Bounds on the strength of the ¹Ag → ¹B₁u line of 1,4-dichlorobenzene

1,4-Dichlorobenzene, C₆H₄Cl₂, has the SMILES Clc1ccc(Cl)cc1, whose order numbers its heavy atoms. It is held planar, with these (y, z) in Å and their images under y → −y and z → −z: Cl1 (0, −3.11), C2 (0, −1.39), C3 (−1.21, −0.70). Hydrogens lie on the outer bisectors, with C–H = 1.09 Å. Ĥ is the Coulomb Hamiltonian of 10 π electrons (64 more are frozen) in 8 orbitals: π₁² π₂² π₃² π₄² π₅² of Hartree–Fock (RHF) in cc-pVDZ, and the 3 virtual π combinations closest to the STO-3G space. Its rounded integrals define a finite-basis problem, not the continuum one. Energies are in mEh, with totals counted from E(RHF) = −1148.560 Eh. The Fock levels are π₁ −568 (17% each on C2 and C5), π₂ −518 (37% each on Cl1 and Cl6), π₃ −454 (36% each on Cl1 and Cl6), π₄ −364, π₅ −335 (23% each on C2 and C5), π₆ 204 (32% each on C2 and C5), π₇ 209 and π₈ 431. Percentages are uncertified weights of orbitals on atoms and, below, of vectors in excitations i → a of the RHF determinant (only the largest are listed). The active orbitals are then relaxed to minimize the mean energy of the two states below (CASSCF), and keep their names.

ψ₀ is the lowest of 320 ¹Ag states and ψ₁ the lowest of 296 ¹B₁u states (in D₂h), ω above it. Bound T = |⟨ψ₁|Σz|ψ₀⟩|, with the sum over electrons, in bohr, and this component's oscillator strength f = ⅔ωT² (ω in Eh), given sharp floors under the next level of each symmetry. The trial pairs φ₀, φ₁ start from the determinant with RHF's occupations and its best combination of single excitations (rank 0/1), and are improved by configuration interaction up to the given excitation ranks. Bounds are rounded outwards. Widths are taken from the printed bounds; other table entries, intermediate steps and diagnostics use unrounded values.

As an exception, the bounds on f come from the printed ones on T and ω. The sines s₀ and s₁ and the margin e are rounded up, and the percentage after “at least” down.

ψ₁ is 76% π₅ → π₆ and 18% π₄ → π₇. The second levels, rounded down and proved by untimed Cholesky factorizations, are β = 227 for ¹Ag (25% π₃ → π₆) and 266 for ¹B₁u (71% π₄ → π₇). Filling the highest eigenvalues of z in these orbitals, 5.9, 2.68, 1.43, 1.28 and −1.28, with 10 electrons gives ‖Σz‖ ≤ 20.1.

A trial state with mean energy E and spread σ is within an angle tan θ ≤ σ/(β − E) of its target; call the resulting sines s₀ and s₁. Let t = |⟨φ₁|Σz|φ₀⟩|, and let Δ_j = √(‖Σz φ_j‖² − t²) be the size of whatever else the operator makes of φ_j. Splitting each ψ along and across its φ, Cauchy–Schwarz puts T within e = s₁Δ₀ + s₀Δ₁ + s₀s₁‖Σz‖ of t cos θ₀ cos θ₁.

At rank 4/5, tan θ₀ ≤ 9.484/(227 + 67.958) and tan θ₁ ≤ 2.035/(266 − 213.271), so s₀ = 0.0322 and s₁ = 0.0386. There t = 1.144, Δ₀ = 2.33 (70% π₄ → π₇ and 15% π₅ → π₆) and Δ₁ = 3.70 (43% π₃ → π₆ and 22% π₅² → π₆²). So e = 0.0386×2.33 + 0.0322×3.70 + 0.0322×0.0386×20.1 ≈ 0.24, and T lies between 0.9987×1.144 − e and 1.144 + e, in [0.90, 1.38]. Temple's corrections σ²/(β − E) are 0.305 and 0.0786, which put ω in [281.15, 281.54] about E₁ − E₀ = 281.229.
trial pair | dimensions | ms | t | Δ₀ | Δ₁ | s₀ | s₁ | T | ω | f
rank 0/1 | 1/5 | 0.2 | 0.8461 | 3.09 | 3.53 | 0.687 | 0.997 | [0, 21] | [−1911, 456] | ≤ 140
rank 2/3 | 42/118 | 0.7 | 1.136 | 2.44 | 3.67 | 0.246 | 0.508 | [0, 5.8] | [259, 296] | [0, 6.7]
rank 3/4 | 124/225 | 3 | 1.163 | 2.39 | 3.68 | 0.222 | 0.295 | [0, 4.0] | [272, 293] | [0, 3.2]
rank 4/5 | 246/284 | 5 | 1.144 | 2.33 | 3.70 | 0.0322 | 0.0386 | [0.90, 1.38] | [281.15, 281.54] | [0.15, 0.36]
rank 5/6 | 302/296 | 7 | 1.144 | 2.33 | 3.70 | 0.0312 | <10⁻⁷ | [1.02, 1.26] | [281.23, 281.52] | [0.19, 0.30]

At rank 4/5, 51% of e comes from the lower state's angle alone; the upper state is 53 below its β, and the lower one 295. At rank 5/6, where one trial state is all but exact, T's interval, of first order in the errors, is 21% of its middle wide, while ω's, of second order, is 0.10%. This space has no diffuse or outer correlating orbitals, so the real line can lie far from the model's. The starting pair gives f = 0.121, at least 36% too low.